LiHe₂⁶⁺ as an isosceles triangle: a lower bound from the local energy, built term by term

An electron moves around these fixed nuclei, with positions (x, y, z) in bohr:
  1: charge 3 at (0, 0.3, 0)
  2: charge 2 at (−0.8, −0.5, 0)
  3: charge 2 at (0.8, −0.5, 0)
E is the ground-state energy. In atomic units, without the constant repulsion between the nuclei, H = −∇²/2 + V, where V is the sum over the nuclei of −(charge)/(distance from the nucleus). Write Δ for ∇².
A variational calculation with many Gaussians gives E ≈ −8.194 (computed). The task is to prove a lower bound without a basis set.

Terms that are alike share a coefficient, and are written as sums:
  Σ is over all the nuclei
  Σ_A is over nucleus 1
  Σ_B is over nuclei 2 and 3
  Σ_K is over the pairs (1, 2) and (1, 3), 1.1 apart
  Σ_L is over the pair (2, 3), 1.6 apart
  Σ_T is over the triple (1, 2, 3)
Inside a sum, a, b and d are the electron's distances from the first, second and third nucleus. So |∇a| = 1 and Δa = 2/a, and c = ∇a·∇b is the cosine of the angle between the directions to the two nuclei. Also r² = x² + y² + z².

The local energy of φ = exp(−S) is
  W = Hφ/φ = V + ΔS/2 − |∇S|²/2.
For any state ψ, integration by parts gives ⟨ψ|H − W|ψ⟩ = ∫|∇ψ − ψ∇φ/φ|²/2 ≥ 0, so E ≥ inf W (Barta's inequality). Here S must be finite inside the region. It may have cusps, but no kink across a surface, which would add a delta function to W. W is concave in the coefficients of S, so optimizing them is a convex problem with one constraint for each configuration, and only a few constraints are active. Adding a multiple of f to S changes W at the rate Δf/2 − ∇S·∇f. It can raise the best bound by at most its coefficient times the sum of these rates, weighted by the active constraints' Lagrange multipliers. Limits are for ε → 0⁺. Where W diverges, the constraint is that its leading coefficient is not negative, and the rates are those of that coefficient. The rates use the printed coefficients. Multipliers and optimized values are only computed. The multipliers add up to 1, apart from those where W diverges, and negligible ones are left out. “Proved” means that W ≥ the bound was verified for all configurations by interval arithmetic on boxes, with 1/r as a coordinate far away, and with each pole bounded through its coefficient. Proved bounds are rounded down, and the gaps and their percentages come from the bounds and E as printed.

Start with S = α Σ_A(a) + β Σ_B(a), a product of orbitals on all the nuclei. W's poles at the nuclei must not be negative, so α ≥ 3 and β ≥ 2. But far away all the ∇a are parallel, so |∇S|² tends to at least 49, and the best bound is only −49/2. S needs each cusp only near its own nucleus.

Each new term comes from a scan of simple ones, with additive constants sized from the variational calculation. Every candidate in turn is added, with all the coefficients roughly optimized, and one is picked by how close its bound comes to the computed E, with a penalty for a long formula. The other candidates shown are sampled afterwards, favouring those that gain, but leaving out any that beat it or nearly tie. Pairs of the candidates shown are tried too, though some may be skipped. A pair is kept only if it looks clearly better than those tried that include the term picked and have no tiny coefficient. The search also tries dropping a term that it added earlier. These tries are reported only when they are adopted.

Round 1. About 160 candidates are tried for a term γf, including these:
  f = Σ_L(1/(a² + b²)), Δf = Σ_L(−12/(a² + b²)² + 8a²/(a² + b²)³ + 8b²/(a² + b²)³ + 16abc/(a² + b²)³).
  f = ln(2 Σ_A(exp(−2.5a)) + Σ_B(exp(−2.5a))).
  f = Σ_L(1/(a + b)), Δf = Σ_L(−2/(a(a + b)²) − 2/(b(a + b)²) + 4(1 + c)/(a + b)³).
  f = Σ_K(ab/(a + b)), Δf = Σ_K(2a/(b(a + b)) + 2b/(a(a + b)) + 2c/(a + b) − 2a(2 + c)/(a + b)² − 2b(2 + c)/(a + b)² + 4ab(1 + c)/(a + b)³).
  f = ln(0.7 Σ_A(exp(−4a)) + Σ_B(exp(−4a))).
  f = Σ_T(ln(a² + b² + d²)).
  f = Σ_L(ab/(a + b)), Δf = Σ_L(2a/(b(a + b)) + 2b/(a(a + b)) + 2c/(a + b) − 2a(2 + c)/(a + b)² − 2b(2 + c)/(a + b)² + 4ab(1 + c)/(a + b)³).
With all the coefficients optimized again:
  f | best γ | bound
  Σ_L(1/(a² + b²)) | no gain (meaning under about 1% of what is left to gain)
  ln(2 Σ_A(exp(−2.5a)) + Σ_B(exp(−2.5a))) | −0.82 | −8.53
  Σ_L(1/(a + b)) | −0.39 | −22.55
  Σ_K(ab/(a + b)) | 2.1 | −9.92
  ln(0.7 Σ_A(exp(−4a)) + Σ_B(exp(−4a))) | −0.42 | −8.96
  Σ_T(ln(a² + b² + d²)) | no gain
  Σ_L(ab/(a + b)) | 4.1 | −12.77
Keep ln(2 Σ_A(exp(−2.5a)) + Σ_B(exp(−2.5a))), so that S = α Σ_A(a) + β Σ_B(a) + γ ln(2 Σ_A(exp(−2.5a)) + Σ_B(exp(−2.5a))).
With γ = −0.83, β = 0.2 and α = 1.1, E ≥ −8.55 is proved, which leaves a gap of 0.36 to the computed E.

Round 2. About 160 candidates are tried for a term δf, including these:
  f = y²/√(0.05 + r²), Δf = −7y²/((0.05 + r²)√(0.05 + r²)) + 3r²y²/((0.05 + r²)²√(0.05 + r²)) + 2/√(0.05 + r²).
  f = ln(Σ(exp(−3a))), for which, with m for the sum, ∇m = Σ((−3 exp(−3a))∇a), Δm = Σ((9 − 6/a) exp(−3a)) and Δf = Δm/m − |∇m|²/m².
  f = Σ_K(ln(a + b)), Δf = Σ_K(2/(a(a + b)) + 2/(b(a + b)) − 2(1 + c)/(a + b)²).
  f = ln(0.05 + r²), Δf = 6/(0.05 + r²) − 4r²/(0.05 + r²)².
  f = ln(Σ(exp(−4a))), for which, with m for the sum, ∇m = Σ((−4 exp(−4a))∇a), Δm = Σ((16 − 8/a) exp(−4a)) and Δf = Δm/m − |∇m|²/m².
  f = 1/(0.2 + r²), Δf = 8r²/(0.2 + r²)³ − 6/(0.2 + r²)².
With all the coefficients optimized again:
  f | best δ | bound
  y²/√(0.05 + r²) | −0.036 | −8.50
  ln(Σ(exp(−3a))) | 0.35 | −8.49
  Σ_K(ln(a + b)) | −0.098 | −8.44
  ln(0.05 + r²) | −0.0059 | −8.52
  ln(Σ(exp(−4a))) | 0.16 | −8.41
  1/(0.2 + r²) | 0.0032 | −8.52
Keep ln(Σ(exp(−4a))), so that S = α Σ_A(a) + β Σ_B(a) + γ ln(2 Σ_A(exp(−2.5a)) + Σ_B(exp(−2.5a))) + δ ln(Σ(exp(−4a))).
With δ = 0.16, γ = −1.14, β = 0.15 and α = 1, E ≥ −8.42 is proved, which leaves a gap of 0.23.

Round 3. About 150 candidates are tried for a term ηf, including these:
  f = Σ_K(ln(a + b)).
  f = Σ_L(1/(a + b)).
  f = Σ_K(1/(a + b)), Δf = Σ_K(−2/(a(a + b)²) − 2/(b(a + b)²) + 4(1 + c)/(a + b)³).
  f = 1/(0.5 + r²), Δf = 8r²/(0.5 + r²)³ − 6/(0.5 + r²)².
With all the coefficients optimized again:
  f | best η | bound
  Σ_K(ln(a + b)) | −0.12 | −8.295
  Σ_L(1/(a + b)) | −0.054 | −8.407
  Σ_K(1/(a + b)) | 0.080 | −8.313
  1/(0.5 + r²) | 0.018 | −8.396
Keep Σ_K(ln(a + b)), so that S = α Σ_A(a) + β Σ_B(a) + γ ln(2 Σ_A(exp(−2.5a)) + Σ_B(exp(−2.5a))) + δ ln(Σ(exp(−4a))) + η Σ_K(ln(a + b)).
With η = −0.12, δ = 0.16, γ = −1.15, β = 0.235 and α = 1.125, E ≥ −8.299 is proved, which leaves a gap of 0.11.
At the optimum, the active constraints are:
  (1) (0, 0.09, 0.59), 0.63 from nucleus 1: multiplier 0.53
  (2) (0.24, −0.42, 0.01), 0.57 from nucleus 3: multiplier 0.33
  (3) (0, 0.68, 0), 0.38 from nucleus 1: multiplier 0.13
  (4) (1.02, −0.67, 0), 0.28 from nucleus 3: multiplier 0.01
  (5) (ε, 0.3, 0), on nucleus 1: εW → α − 2.36γ − 3.92δ + 1.77η − 3 (to three digits), multiplier 1.1

Round 4. About 150 candidates are tried for a term ζf, including these:
  f = y²/√(0.2 + r²), Δf = −7y²/((0.2 + r²)√(0.2 + r²)) + 3r²y²/((0.2 + r²)²√(0.2 + r²)) + 2/√(0.2 + r²).
  f = Σ_L(1/(a + b)).
  f = Σ_L(ln(0.5 + (a − b)²)), Δf = Σ_L(4(a − b)/(a(0.5 + (a − b)²)) − 4(a − b)/(b(0.5 + (a − b)²)) + 4(1 − c)/(0.5 + (a − b)²) + 8(a − b)²(c − 1)/(0.5 + (a − b)²)²).
  f = Σ_L((a − b)²/(a + b)²), Δf = Σ_L(4(a − b)/(a(a + b)²) − 4(a − b)/(b(a + b)²) + 4(1 − c)/(a + b)² − 4(a − b)²/(a(a + b)³) − 4(a − b)²/(b(a + b)³) + 12(1 + c)(a − b)²/(a + b)⁴).
  f = x²y²/(0.2 + r²)², Δf = 2x²/(0.2 + r²)² + 2y²/(0.2 + r²)² − 44x²y²/(0.2 + r²)³ + 24r²x²y²/(0.2 + r²)⁴.
  f = y/√(0.2 + r²), Δf = 3r²y/((0.2 + r²)²√(0.2 + r²)) − 5y/((0.2 + r²)√(0.2 + r²)).
With all the coefficients optimized again:
  f | rates at (1), (2), (3), (4), (5) | weighted sum | best ζ | bound
  y²/√(0.2 + r²) | 1.4, −2.0, −4.7, −1.0, 0 | −0.54 | no gain
  Σ_L(1/(a + b)) | 0.32, −1.2, 0.65, 0.94, 0 | −0.13 | no gain
  Σ_L(ln(0.5 + (a − b)²)) | 3.8, 0.10, 2.5, −2.7, 0 | 2.3 | 0.0023 | −8.292
  Σ_L((a − b)²/(a + b)²) | 0.36, 0.65, 0.15, 0.93, 0 | 0.43 | 0.022 | −8.291
  x²y²/(0.2 + r²)² | 0.026, −0.87, 1.1, −0.87, 0 | −0.14 | no gain
  y/√(0.2 + r²) | 0.72, 4.1, −3.1, 0.71, 0 | 1.3 | 0.017 | −8.275
Keep y/√(0.2 + r²), so that S = α Σ_A(a) + β Σ_B(a) + γ ln(2 Σ_A(exp(−2.5a)) + Σ_B(exp(−2.5a))) + δ ln(Σ(exp(−4a))) + η Σ_K(ln(a + b)) + ζy/√(0.2 + r²).
With ζ = 0.017, η = −0.14, δ = 0.16, γ = −1.15, β = 0.232 and α = 1.16, E ≥ −8.278 is proved, which leaves a gap of 0.084.
At the optimum, the active constraints are:
  (1) (0.37, 0.55, 0.01), 0.45 from nucleus 1: multiplier 0.46
  (2) (0.26, 0.17, 0), 0.29 from nucleus 1: multiplier 0.22
  (3) (0.27, −0.39, 0), 0.54 from nucleus 3: multiplier 0.21
  (4) (0, 0.11, 0.59), 0.62 from nucleus 1: multiplier 0.11
  (5) (ε, 0.3, 0), on nucleus 1: εW → α − 2.36γ − 3.92δ + 1.77η − 3 (to three digits), multiplier 0.54
  (6) (0.8 + ε, −0.5, 0), on nucleus 3: εW → β − 2.2γ − 3.95δ + 0.884η − 2 (to three digits), multiplier 0.11

Round 5. About 150 candidates are tried for a term κf, including these:
  f = Σ_K((a − b)²), Δf = Σ_K(12 − 4a/b − 4b/a − 4c).
  f = Σ_A(ln(0.1 + a)), Δf = Σ_A(2/(a(0.1 + a)) − 1/(0.1 + a)²).
  f = Σ_L(ln(a² + b²)), Δf = Σ_L(12/(a² + b²) − 4a²/(a² + b²)² − 4b²/(a² + b²)² − 8abc/(a² + b²)²).
  f = Σ_A(√(0.5 + a²)), Δf = Σ_A(3/√(0.5 + a²) − a²/((0.5 + a²)√(0.5 + a²))).
  f = ln(0.5 Σ_A(exp(−6a)) + Σ_B(exp(−6a))).
  f = Σ_L(ab/(0.5 + a + b)), Δf = Σ_L(2a/(b(0.5 + a + b)) + 2b/(a(0.5 + a + b)) + 2c/(0.5 + a + b) − 2a(2 + c)/(0.5 + a + b)² − 2b(2 + c)/(0.5 + a + b)² + 4ab(1 + c)/(0.5 + a + b)³).
  f = Σ_A(√(0.05 + a²)), Δf = Σ_A(3/√(0.05 + a²) − a²/((0.05 + a²)√(0.05 + a²))).
With all the coefficients optimized again:
  f | rates at (1), (2), (3), (4), (5), (6) | weighted sum | best κ | bound
  Σ_K((a − b)²) | −0.83, 4.5, 4.2, 4.8, −4.5, −2.3 | −0.66 | −0.0056 | −8.274
  Σ_A(ln(0.1 + a)) | −3.6, −1.2, −1.3, −2.9, 10, 0 | 2.9 | 0.0017 | −8.272
  Σ_L(ln(a² + b²)) | −2.49, 1.66, 4.10, −0.820, 0, 0 | −0.0094 | no gain
  Σ_A(√(0.5 + a²)) | −0.13, 0.87, −0.11, −0.62, 0, 0 | 0.040 | no gain
  ln(0.5 Σ_A(exp(−6a)) + Σ_B(exp(−6a))) | 6.9, −1.7, −4.7, 11, −6.0, −6.0 | −0.88 | −0.039 | −8.255
  Σ_L(ab/(0.5 + a + b)) | −0.63, 0.73, 0.61, −0.38, 0, 0.76 | 0.041 | 0.029 | −8.274
  Σ_A(√(0.05 + a²)) | −0.73, 1.1, −0.39, −1.2, 0, 0 | −0.31 | −0.013 | −8.273
Keep ln(0.5 Σ_A(exp(−6a)) + Σ_B(exp(−6a))), so that S = α Σ_A(a) + β Σ_B(a) + γ ln(2 Σ_A(exp(−2.5a)) + Σ_B(exp(−2.5a))) + δ ln(Σ(exp(−4a))) + η Σ_K(ln(a + b)) + ζy/√(0.2 + r²) + κ ln(0.5 Σ_A(exp(−6a)) + Σ_B(exp(−6a))).
With κ = −0.04, ζ = 0.02, η = −0.14, δ = 0.32, γ = −1.332, β = 0.219 and α = 1.118, E ≥ −8.258 is proved, which leaves a gap of 0.064.

In all, S = 1.118 Σ_A(a) + 0.219 Σ_B(a) − 1.332 ln(2 Σ_A(exp(−2.5a)) + Σ_B(exp(−2.5a))) + 0.32 ln(Σ(exp(−4a))) − 0.14 Σ_K(ln(a + b)) + 0.02y/√(0.2 + r²) − 0.04 ln(0.5 Σ_A(exp(−6a)) + Σ_B(exp(−6a)))
gives E ≥ −8.258. The gap is 0.78% of the binding energy, −E.